Weighted cluster bounds for the Hubbard model on the face-centred cubic lattice at n = 7/6

Spin-½ electrons move on an infinite three-dimensional lattice. The bond vectors, in the lattice basis, are (1,0,0), (0,1,0), (0,0,1), (1,0,−1), (1,−1,0), (0,1,−1). Each site has twelve bonds.

  H = −Σ_bonds t T_ij + Σ_sites U d_i,

with T_ij = Σ_σ (c†_iσ c_jσ + h.c.), n_i = n_i↑ + n_i↓ and d_i = n_i↑ n_i↓. Here t = 1 and U = 6. There are n = 7/6 electrons per site, and e is the ground-state energy per site. How well do clusters of 2 to 8 sites, and stars, bound e from below?

Bounds are rounded outwards (lower ones down, upper ones up), and levels are rounded down unless marked “about”. Unless stated otherwise, gaps and percentages come from the printed numbers.

Single bonds. Sharing each site's terms equally among its bonds writes H as a sum of two-site operators h.
  6 per cell: h = −T_12 + 0.5(d_1 + d_2). Its covalent and even ionic singlets form [[0, −2], [−2, 0.5]]. With N = 0 to 4 electrons the lowest levels are 0, −1, 0.25 − 0.25√65 ≥ −1.7656, −0.5 and 1.
A bond holds N = 7/3 on average, and the cheapest mixture has N = 2 and 3, with weights 2/3 and 1/3, so e ≥ 6 × [2/3 × (−1.7656) + 1/3 × (−0.5)] = −8.0624.

Stars. Give each site its own terms, with μ = 4.5, and half of each of its bonds. Its neighbours then enter through a single orbital 2, with hopping ½√(Σt²).
  Σt² = 12 × 1², so h = −√3 T_12 + 6 d_1 − 4.5 n_1, with lowest levels 0, −2.25 − 0.25√129 ≥ −5.0895, −6.9053, −3.75 − 0.25√57 ≥ −5.6375 and −3 for N = 0 to 4.
So e ≥ −6.9053 + 4.5 × 7/6 = −1.6553.

Upper bounds come from trial states. Uncorrelated sites, filled at random so as to minimize just the on-site terms, have energy 1. A Hartree–Fock state in a doubled cell (local spins up to 0.25, hardly any net spin) gives e ≤ −0.3871. Separate rods holding 13/24 of the bonds, in matrix-product states of bond dimension 50, give e ≤ −0.0743. A gap is the distance from a lower bound to −0.3871, relative to the energy 1 + 0.3871 = 1.3871 gained over the uncorrelated sites.

Anderson's clusters. Averaging a ground state over the lattice's symmetries keeps its energy and gives equivalent terms equal means. So if a cluster operator h has the same total coefficient, for each type of term, as one cell of H − μ Σ n_i, then e − (7/6)μ = ⟨h⟩, which is at least the lowest level λ of h over all sectors of particle number and Sᶻ. Each bound has its own best μ, and a cluster's means refer to a mixture of the lowest states of h with the right density. The table gives the lower bound on e when each total is shared equally, and when the shares are optimized. Sites are named by position, so 100 is the site at (1,0,0).
row | sites | shape | bonds | largest sector | equal weights | optimized | gap | seconds
(a) | 000 001 010 | triangle | 3 | 9 | −3.3924 | −3.3924 | 217% | <0.1
(b) | 000 001 010 100 | complete graph | 6 | 36 | −2.0231 | −2.0231 | 118% | <0.1
(c) | 010 011 100 101 110 | four triangles | 8 | 100 | −2.8327 | −2.4705 | 150% | 0.1
(d) | 001 002 010 011 101 | five triangles | 8 | 100 | −2.4698 | −1.9903 | 116% | 0.2
(e) | 001 010 011 100 101 110 | eight triangles | 12 | 400 | −2.1595 | −2.1595 | 128% | 0.2
(f) | 011 012 021 101 110 111 | eight triangles | 11 | 400 | −2.0849 | −1.8208 | 103% | 0.4
(g) | 001 002 010 011 100 101 110 | eleven triangles | 15 | 1225 | −2.3281 | −1.8609 | 106% | 1
(h) | 011 012 020 021 101 110 111 | ten triangles | 14 | 1225 | −2.2027 | −1.7805 | 100% | 3
(i) | 002 003 011 012 101 102 110 111 | 14 triangles | 18 | 4900 | −2.1321 | −1.7852 | 101% | 4
(j) | 010 011 012 020 021 101 110 111 | 13 triangles | 17 | 4900 | −2.1053 | −1.6810 | 93% | 15
With equal weights (c), (d), (e), (f), (g), (h), (i) and (j) each lose to some smaller cluster. Optimized, (d) with 5 sites beats every equal-weight row. At equal size, optimized (f) beats (e), (h) beats (g) and (j) beats (i) despite having fewer bonds. No row reaches the star bound.

Number the sites as listed, from 1. Row (c) has bonds 12 13 15 24 25 34 35 45. Its optimized weights, at μ = 5.07, round to
  h = −3.08(T_12 + T_13 + T_24 + T_34)/4 − 2.92(T_15 + T_25 + T_35 + T_45)/4 + 4.22(d_1 + d_2 + d_3 + d_4)/4 + 1.78 d_5 − 2.95(n_1 + n_2 + n_3 + n_4)/4 − 2.12 n_5.
With 0, 1, 2, … electrons the lowest levels are about 0.00, −3.66, −6.96, −7.56, −8.16, −8.388, −8.387, −8.31, −7.64, −6.00, −4.14. The proved minimum gives e ≥ −8.3880 + 5.07 × 7/6 = −2.4730. A separate certificate, not shown, has less rounded coefficients, and its own minimum over all particle numbers gives −2.4705.

Row (d) has bonds 12 13 14 15 24 25 34 45. Its optimized weights, at μ = 6.24, round to
  h = −3.81(T_12 + T_15 + T_24 + T_45)/4 − 0.2(T_13 + T_34)/2 − 1.07 T_14 − 0.92 T_25 + 3.49(d_1 + d_4)/2 + 2.51(d_2 + d_5)/2 − 3.46(n_1 + n_4)/2 − 2.76(n_2 + n_5)/2 − 0.02 n_3.
The levels are about 0.00, −4.47, −8.61, −8.95, −9.269, −9.266, −9.271, −9.226, −8.43, −7.57, −6.48. The proved minimum gives e ≥ −9.2709 + 6.24 × 7/6 = −1.9909. A separate certificate with less rounded coefficients gives −1.9903.

Row (f) has bonds 12 13 14 15 16 23 26 36 45 46 56. Its optimized weights, at μ = 6.77, round to
  h = −3.98(T_12 + T_13 + T_14 + T_15 + T_26 + T_36 + T_46 + T_56)/8 − 1.16 T_16 − 0.86(T_23 + T_45)/2 + 3.98(d_1 + d_6)/2 + 2.02(d_2 + d_3 + d_4 + d_5)/4 − 3.92(n_1 + n_6)/2 − 2.85(n_2 + n_3 + n_4 + n_5)/4.
The levels are about 0.00, −3.85, −7.22, −8.33, −9.33, −9.52, −9.726, −9.722, −9.720, −9.50, −9.27, −8.73, −7.54. The proved minimum gives e ≥ −9.7259 + 6.77 × 7/6 ≥ −1.8276. A separate certificate with less rounded coefficients gives −1.8208.

Row (h) has bonds 12 13 14 15 16 17 24 27 34 36 47 56 57 67. In its certificate, at μ = 6.57, h is the sum over rows of the coefficient times the average of the operators.
operators | equal share | mean at equal shares (uncertified) | optimized coefficient, rounded
T_ij, total −6:
  T_12, T_15 | 1/7 | 0.82 | −0.96
  T_13 | 1/14 | 0.74 | −0.09
  T_14, T_16 | 1/7 | 0.36 | −1.03
  T_17 | 1/14 | −0.01 | −1.04
  T_24, T_56 | 1/7 | 0.55 | −0.88
  T_27, T_57 | 1/7 | 0.77 | −0.92
  T_34, T_36 | 1/7 | 0.93 | −0.13
  T_47, T_67 | 1/7 | 0.69 | −0.95
d_i, total 6:
  d_1 | 1/7 | 0.19 | 1.99
  d_2, d_5 | 2/7 | 0.29 | 1.02
  d_3 | 1/7 | 0.35 | 0
  d_4, d_6 | 2/7 | 0.28 | 1.35
  d_7 | 1/7 | 0.25 | 1.64
n_i, total −6.57:
  n_1 | 1/7 | 1.03 | −2
  n_2, n_5 | 2/7 | 1.20 | −1.3
  n_3 | 1/7 | 1.25 | 0
  n_4, n_6 | 2/7 | 1.19 | −1.56
  n_7 | 1/7 | 1.11 | −1.71
The levels are about 0.00, −3.65, −6.87, −8.00, −8.99, −9.22, −9.39, −9.445, −9.449, −9.442, −9.36, −9.04, −8.72, −8.15, −7.14. The proved minimum gives e ≥ −9.4487 + 6.57 × 7/6 = −1.7837. A separate certificate with less rounded coefficients gives −1.7805. Equal weights let ⟨T_34⟩ exceed ⟨T_17⟩ by 0.94, and the optimum brings both to about 0.54.

Reweighting (h) gains 0.4222, or 23% of its gap at equal weights. By the unrounded bounds of separate runs, reweighting only T_ij gives 56% of that gain, only d_i gives 6% and only n_i gives 6%. Reweighting all but T_ij gives 8%, all but d_i gives 86% and all but n_i gives 76%.

The gap 1.3934 of (h) splits among the terms of H by the difference of their uncertified means:
term | coefficient per site | mean in the bound | in the best trial state | part of the gap
T_ij | −6 | 0.5352 | 0.3398 | 1.172
d_i | 6 | 0.2385 | 0.2753 | 0.221

Result: −1.6553 ≤ e ≤ −0.3871, a gap of 91%. The lower bound comes from the stars, as worked above.